Confining the equilibrium size of ²B₂u in three electrons on four charges 3/4 (60° rhombus)

Three electrons move in the continuum around fixed point charges: X(1), X(2), X(3) and X(4) go round a rhombus of side R, whose angle at X(1) is 60°. In atomic units Ĥ = h₁ + h₂ + h₃ + 1/r₁₂ + 1/r₁₃ + 1/r₂₃ + C/R, with h = −∇²/2 − (3/4)/r_X(1) − (3/4)/r_X(2) − (3/4)/r_X(3) − (3/4)/r_X(4). Here C/R is the centres' exact repulsion, so C is 5·(9/16)/1 + (9/16)/1.732 ≈ 3.137. The point group is D2h, with X(1) at (0.87, 0, 0)R, X(2) at (0, 0.50, 0)R, X(3) at (−0.87, 0, 0)R and X(4) at (0, −0.50, 0)R. E(R) is the lowest level in ²B₂u (transforming like y). Where is its minimum, with the shape held fixed?

Bounds are rounded outwards (lower ones down, upper ones up), C is rounded down in the bound for small R, and each chord's constant term comes from its rounded slope. Gaps and percentages come from the printed numbers, and the gaps are rounded up.

At each size, h is replaced by certified lower bounds on its levels, and 1/r₁₂ by the smaller (Q r₁₂ Q)⁻¹ on a set Q of orbital pairs. That is Bazley's lower bound on E, and it also gives a ρ below the next level. A normalized ψ of K correlated Gaussians gives the upper bound λ, with residual r = (Ĥ − λ)ψ. For a shift c that makes Ĥ + c positive, (Ĥ − E)(Ĥ − ρ)/(Ĥ + c) ≥ 0. This weighted form of Temple's inequality puts E within the gap μ(ρ + c)/(ρ − λ) of λ, for a certified μ ≥ ⟨r|(Ĥ + c)⁻¹|r⟩, rounded up far enough to cover the rounding of λ. An uncertified scan with a small basis locates the well and guides the choice of sizes. At R = 2.05, where ρ = −1.126 and c = 4.52:

K | λ | weighted gap
16 | −1.091 | no bound
32 | −1.095 | no bound
64 | −1.097 | no bound

The well's lowest upper bound is U = −1.097, at R = 2.05. Other sizes, each with its own c, can do with fewer Gaussians where they lie well above that:

R | Bazley | ρ | K | λ | weighted gap | best lower bound L | seconds
0.7 | −0.2388 | −0.240 | 64 | −0.115 | no bound | −0.2388 | 29
1.3 | −1.0597 | −1.060 | 64 | −0.984 | no bound | −1.0597 | 33
1.5 | −1.1096 | −1.111 | 64 | −1.049 | no bound | −1.1096 | 34
2.05 | −1.1254 | −1.126 | 64 | −1.097 | no bound | −1.1254 | 34
3.1 | −1.0661 | −1.067 | 64 | −1.049 | no bound | −1.0661 | 27
5 | −0.9617 | −0.938 | 16 | −0.948 | 0.0112·2.505/0.010 ≤ 2.806 | −0.9617 | 12
11 | −0.8847 | −0.877 | 16 | −0.8794 | 0.00114·2.818/0.0024 ≤ 1.3386 | −0.8847 | 28

Scaling lengths by R turns R²Ĥ into a kinetic energy plus R times a fixed potential, so R²E is concave and lies above its chords. Between sizes a and b, R²(E − U) is therefore at least its own chord less |U|(R − a)(b − R). Give each size with L > U the reach w = R√((L − U)/|U|), rounded down. By Cauchy–Schwarz, E stays above U between two sizes whose reaches add up to more than the step between them:

R | L − U | w | w + next w, against the step
0.7 | 0.8582 | 0.619 | 0.858 > 0.6
1.3 | 0.0373 | 0.239 | —
1.5 | −0.0126 | no reach | —
2.05 | −0.0284 | no reach | —
3.1 | 0.0309 | 0.52 | 2.27 > 1.9
5 | 0.1353 | 1.75 | 6.58 > 6
11 | 0.2123 | 4.83 | —

For small R, uniting the centres and dropping the electrons' repulsion (each at least a 1s level, charge 3) gives E ≥ −13.5 + 3.1372/R, which is at least 2.18 up to R = 0.2. Its reach there is 0.345, and 0.964 > 0.5 joins it to R = 0.7. Over R ≤ 11, then, E is lowest between R = 1.3 and 3.1 (±41%), which proves a local minimum. The chords there, rounded down to R²E ≥ 2.7962 − 3.5286R, 3.5932 − 4.0599R and 6.0393 − 5.2531R, keep E above −1.110, −1.147 and −1.143, so that minimum is in [−1.147, −1.097]. Reaching R = 11 from there costs at least 0.2123. The minimum is between 0.253 and 0.304 below separated centres with one 1s electron on a charge 3/4, one 1s electron on another charge 3/4 and one 1s electron on another charge 3/4 (−9/32 − 9/32 − 9/32 = −0.84375), a depth known to ±9.2%. Other ways of breaking up, or of changing shape, may lie lower.